Free energy of the repulsive lattice gas on the martini lattice

The infinite martini lattice has sites A, B, C and D in each cell (x,y). The bonds are A–B, A–C, A–D(0,−1), B–C, B–D(−1,0), C–D and their translates, where a bare letter means cell 0. Each site holds n = 0 or 1 particles. The Boltzmann weight has a factor (1/4)^(nᵢnⱼ) for each bond and 5^nᵢ for each site. Z sums these weights on a box of N sites with free boundaries. Bound p = lim (ln Z)/N, which is −βf per site.

Bounds are rounded outwards (lower ones down, upper ones up). Gaps and percentages come from the printed numbers.

Give the states 0, 1 independent probabilities (5/9, 4/9) on every site. By Gibbs–Bogoliubov, p is at least any state's entropy plus its mean log weight, here 0.6870 + (8/27) ln(1/4) + (4/9) ln 5, so p ≥ 0.9915.

Order the sites by y, then x, then letter, and write the weight as a product of one factor W per site, which depends on that site and on a few earlier ones, its shield. Summing over the last site turns its W into a number R(shield), and so on backwards, so each site multiplies Z by between min R and max R. Moving a positive factor from some sites in one W to their translates in another leaves p unchanged, and can make R more even. Each site is numbered 0, and its shield 1, 2, … is the first k of its list, but always includes those before the semicolon, with which it interacts.
A: D(0,−1); D(−1,0), D(1,−1), D(2,−1), D(3,−1), D(−2,0), D(4,−1)
B: A, D(−1,0); D(1,−1), D(2,−1), D(3,−1), D(−2,0), D(4,−1)
C: B, A; D(1,−1), D(−1,0), D(2,−1), D(3,−1), D(−2,0)
D: C; D(1,−1), D(−1,0), D(2,−1), D(3,−1), D(−2,0), D(4,−1)

With nothing moved, only the sites that interact with site 0 matter.
A: W = (1/4)^(n₀n₁) · 5^n₀, so R(0) = 1 + 5 = 6, R(1) = 1 + 5/4 = 9/4.
B: W = (1/4)^(n₀n₁ + n₀n₂) · 5^n₀, so R(00) = 1 + 5 = 6, R(01) = R(10) = 1 + 5/4 = 9/4, R(11) = 1 + 5/16 = 21/16.
C: W = (1/4)^(n₀n₁ + n₀n₂) · 5^n₀, so R(00) = 1 + 5 = 6, R(01) = R(10) = 1 + 5/4 = 9/4, R(11) = 1 + 5/16 = 21/16.
D: W = (1/4)^(n₀n₁) · 5^n₀, so R(0) = 1 + 5 = 6, R(1) = 1 + 5/4 = 9/4.
Hence 9/4 × 21/16 × 21/16 × 9/4 ≤ e^(4p) ≤ 6 × 6 × 6 × 6, and 0.541 ≤ p ≤ 1.792.

At k = 1, move factors from 1 of A to 0 of D; 1 of B to 0 of A; 2 of B to 0 of D; 2 of C to 0 of A; 1 of C to 0 of B; 1 of D to 0 of C and 1,2 of C to 0,1 of B.
A: W = (1/4)^(n₀n₁) · 5^n₀ · (20/11)^n₁ · (2/3)^n₀ · (9/20)^n₀, and R = 1 + 3/2 = 5/2 always.
B: W = (1/4)^(n₀n₁ + n₀n₂) · 5^n₀ · (3/2)^n₁ · (25/14)^n₂ · (9/20)^n₀ · (17/11)^(n₀n₁), so R(00) = 1 + 2.250 = 3.250, R(01) = 1.786 + 1.004 = 2.790, R(10) = 1.500 + 1.304 = 2.804, R(11) = 2.679 + 0.582 = 3.261.
C: W = (1/4)^(n₀n₁ + n₀n₂) · 5^n₀ · (20/9)^(n₁ + n₂) · (6/11)^n₀ · (11/17)^(n₁n₂), so R(00) = 1 + 2.727 = 3.727, R(01) = R(10) = 2.222 + 1.515 = 3.737, R(11) = 3.195 + 0.545 = 3.740.
D: W = (1/4)^(n₀n₁) · 5^n₀ · (11/20)^n₀ · (14/25)^n₀ · (11/6)^n₁, so R(0) = 1 + 1.540 = 2.540, R(1) = 1.833 + 0.706 = 2.539.
Hence, rounding outwards, 5/2 × 2.790 × 3.727 × 2.539 ≤ e^(4p) ≤ 5/2 × 3.261 × 3.741 × 2.540, and 1.047 ≤ p ≤ 1.088.

Next, arbitrary moved factors are optimized for each side separately, the lower one by a local search. The upper bound is then the Markov entropy decomposition, which replaces the entropy per site by that of a site given its shield. Gaps are relative to Δ = p − 0.9780, the gain over uniformly random states, which is 0.0905 at the midpoint of the best bounds.
k | shield states | p ≥ | p ≤ | gap/Δ | time
1 | 12 | 1.053 | 1.087 | 38% | 0.1 s
2 | 16 | 1.0668 | 1.0705 | 4.1% | 0.1 s
3 | 32 | 1.06832 | 1.06862 | 0.33% | 0.1 s
4 | 64 | 1.068413 | 1.068505 | 0.10% | 0.1 s
5 | 128 | 1.0684591 | 1.0684663 | 0.0080% | 0.2 s
6 | 256 | 1.0684618 | 1.0684642 | 0.0027% | 0.2 s
7 | 512 | 1.06846286 | 1.06846304 | 0.00020% | 0.4 s

The Bethe approximation, 1.0774, lies 9.9% of Δ above the best upper bound. At k = 7, the upper bound is 1.792 with nothing moved, 1.1283 with one-site factors, 1.0685220 with pairs, 1.06846313 with triples and 1.06846304 with four-site factors, as with all factors.

The local distribution that attains the k = 7 upper bound has, uncertified, ⟨nᵢnⱼ⟩ = 0.134 and ⟨nᵢ⟩ = 0.451, against 0.198 and 0.444 in the product state. With the weight 5^(nᵢ) changed to w^(nᵢ), the bounds on p are these.
w | product state ≥ | k = 7 ≥ | k = 7 ≤
2 | 0.636 | 0.69934898 | 0.69934903
3 | 0.781 | 0.85183337 | 0.85183347
4 | 0.895 | 0.97047259 | 0.97047274
5 | 0.991 | 1.06846286 | 1.06846304
6 | 1.074 | 1.15239507 | 1.15239527
8 | 1.213 | 1.29190543 | 1.29190565
15 | 1.551 | 1.62688673 | 1.62688689